The curvature of the energy in N for hard-core bosons on a graph of six sites and nine bonds

The bonds ⟨ij⟩ are 1–2, 1–3, 2–3, 2–4, 2–5, 2–6, 3–4, 3–5, 3–6. N bosons, at most one to a site, have H = Σ [V nᵢnⱼ − t(bᵢ†bⱼ + bⱼ†bᵢ)]. With E(N) the lowest eigenvalue, is G = E(N + 1) + E(N − 1) − 2E(N) positive?
  (a) N = 3; t = 2; V = 3
  (b) N = 3; t = 1; V = 1 on 2–3 and −1 elsewhere
  (c) N = 3; t = 1; V = −1

Bounds are rounded outwards (lower ones down, upper ones up). Percentages come from the rounded numbers as printed.

(a) Take N = 2. No off-diagonal element is positive, so by Perron–Frobenius some ground state is nonnegative and has every symmetry. Up to the site permutations (1 4 5 6), (1 4) and (2 3), the amplitudes (with their weights) are ψ₁ on 110000 (8), ψ₂ on 100100 (6), ψ₃ on 011000 (1). The weight w counts the configurations that share an amplitude. H is symmetric for the squared norm Σ wψ², and ⟨H⟩ = Σ wψ(Hψ)/Σ wψ². On the amplitudes, H acts as
  (Hψ)₁ = ψ₁ − 6ψ₂ − 2ψ₃
  (Hψ)₂ = −8ψ₁
  (Hψ)₃ = −16ψ₁ + 3ψ₃
For any positive ψ, the lowest level is a weighted average of the entry-by-entry ratios Hψ/ψ, as the overlap of ψ with that nonnegative ground state shows. So the least ratio is a lower bound (Barta), while ⟨H⟩ is an upper bound. ψ = (2, 2, 3) gives Hψ = (−16, −16, −23), with ratios of about −8, −8, −7.67. The least gives E(2) ≥ −8, and ⟨H⟩ = (−256 − 192 − 69)/(32 + 24 + 9) = −517/65 ≤ −7.9538.

Take N = 3. The amplitudes (with their weights) are ψ₁ on 111000 (4), ψ₂ on 110100 (12), ψ₃ on 100110 (4). Now
  (Hψ)₁ = 9ψ₁ − 12ψ₂
  (Hψ)₂ = −4ψ₁ + 4ψ₂ − 4ψ₃
  (Hψ)₃ = −12ψ₂
ψ = (15, 19, 35) gives Hψ = (−93, −124, −228), with ratios of about −6.2, −6.53, −6.51. The least gives E(3) ≥ −124/19 ≥ −6.5264, and ⟨H⟩ = (−5580 − 28272 − 31920)/(900 + 4332 + 4900) ≤ −6.4915.

Take N = 4. The amplitudes (with their weights) are ψ₁ on 111100 (6), ψ₂ on 110110 (8), ψ₃ on 100111 (1). Now
  (Hψ)₁ = 15ψ₁ − 8ψ₂
  (Hψ)₂ = −6ψ₁ + 7ψ₂ − 2ψ₃
  (Hψ)₃ = −16ψ₂
ψ = (3, 7, 29) gives Hψ = (−11, −27, −112), with ratios of about −3.67, −3.86, −3.86. The least gives E(4) ≥ −112/29 ≥ −3.8621, and ⟨H⟩ = (−198 − 1512 − 3248)/(54 + 392 + 841) = −4958/1287 ≤ −3.8523.

Hence G ≥ −3.8621 − 8 − 2·(−6.4915) = 1.1209 and G ≤ −3.8523 − 7.9538 − 2·(−6.5264) = 1.2467, a range of 11% of the uncertified numerical value 1.177. So G > 0, and at any chemical potential μ strictly between 1.5085 and 2.6294, E − μN is lower at N = 3 than at 2 or 4.

(b) Take N = 2. Up to the site permutations (1 4 5 6), (1 4) and (2 3), the amplitudes (with their weights) are ψ₁ on 110000 (8), ψ₂ on 100100 (6), ψ₃ on 011000 (1). Now
  (Hψ)₁ = −2ψ₁ − 3ψ₂ − ψ₃
  (Hψ)₂ = −4ψ₁
  (Hψ)₃ = −8ψ₁ + ψ₃
ψ = (15, 11, 19) gives Hψ = (−82, −60, −101), with ratios of about −5.47, −5.45, −5.32. The least gives E(2) ≥ −82/15 ≥ −5.4667, and ⟨H⟩ = (−9840 − 3960 − 1919)/(1800 + 726 + 361) ≤ −5.4447.

Take N = 3. The amplitudes (with their weights) are ψ₁ on 111000 (4), ψ₂ on 110100 (12), ψ₃ on 100110 (4). Now
  (Hψ)₁ = −ψ₁ − 6ψ₂
  (Hψ)₂ = −2ψ₁ − 3ψ₂ − 2ψ₃
  (Hψ)₃ = −6ψ₂
ψ = (34, 33, 29) gives Hψ = (−232, −225, −198), with ratios of about −6.82, −6.82, −6.83. The least gives E(3) ≥ −198/29 ≥ −6.8276, and ⟨H⟩ = (−31552 − 89100 − 22968)/(4624 + 13068 + 3364) ≤ −6.8208.

Take N = 4. The amplitudes (with their weights) are ψ₁ on 111100 (6), ψ₂ on 110110 (8), ψ₃ on 100111 (1). Now
  (Hψ)₁ = −3ψ₁ − 4ψ₂
  (Hψ)₂ = −3ψ₁ − 4ψ₂ − ψ₃
  (Hψ)₃ = −8ψ₂
ψ = (31, 36, 38) gives Hψ = (−237, −275, −288), with ratios of about −7.65, −7.64, −7.58. The least gives E(4) ≥ −237/31 ≥ −7.6452, and ⟨H⟩ = (−44082 − 79200 − 10944)/(5766 + 10368 + 1444) ≤ −7.6360.

Hence G ≥ −7.6452 − 5.4667 − 2·(−6.8208) = 0.5297 and G ≤ −7.636 − 5.4447 − 2·(−6.8276) = 0.5745, a range of 8.0% of the numerical value 0.561. So G > 0, and at any chemical potential μ strictly between −1.3541 and −0.8244, E − μN is lower at N = 3 than at 2 or 4.

(c) Take N = 2. Up to the site permutations (1 4 5 6), (1 4) and (2 3), the amplitudes (with their weights) are ψ₁ on 110000 (8), ψ₂ on 100100 (6), ψ₃ on 011000 (1). Now
  (Hψ)₁ = −2ψ₁ − 3ψ₂ − ψ₃
  (Hψ)₂ = −4ψ₁
  (Hψ)₃ = −8ψ₁ − ψ₃
ψ = (13, 9, 22) gives Hψ = (−75, −52, −126), with ratios of about −5.77, −5.78, −5.73. The least gives E(2) ≥ −52/9 ≥ −5.7778, and ⟨H⟩ = (−7800 − 2808 − 2772)/(1352 + 486 + 484) = −2230/387 ≤ −5.7622.

Take N = 3. The amplitudes (with their weights) are ψ₁ on 111000 (4), ψ₂ on 110100 (12), ψ₃ on 100110 (4). Now
  (Hψ)₁ = −3ψ₁ − 6ψ₂
  (Hψ)₂ = −2ψ₁ − 3ψ₂ − 2ψ₃
  (Hψ)₃ = −6ψ₂
ψ = (37, 27, 22) gives Hψ = (−273, −199, −162), with ratios of about −7.38, −7.37, −7.36. The least gives E(3) ≥ −273/37 ≥ −7.3784, and ⟨H⟩ = (−40404 − 64476 − 14256)/(5476 + 8748 + 1936) = −3723/505 ≤ −7.3722.

Take N = 4. The amplitudes (with their weights) are ψ₁ on 111100 (6), ψ₂ on 110110 (8), ψ₃ on 100111 (1). Now
  (Hψ)₁ = −5ψ₁ − 4ψ₂
  (Hψ)₂ = −3ψ₁ − 4ψ₂ − ψ₃
  (Hψ)₃ = −8ψ₂
ψ = (29, 25, 24) gives Hψ = (−245, −211, −200), with ratios of about −8.45, −8.44, −8.33. The least gives E(4) ≥ −245/29 ≥ −8.4483, and ⟨H⟩ = (−42630 − 42200 − 4800)/(5046 + 5000 + 576) ≤ −8.4381.

Hence G ≥ −8.4483 − 5.7778 − 2·(−7.3722) = 0.5183 and G ≤ −8.4381 − 5.7622 − 2·(−7.3784) = 0.5565, a range of 7.0% of the numerical value 0.544. So G > 0, and at any chemical potential μ strictly between −1.5944 and −1.0761, E − μN is lower at N = 3 than at 2 or 4.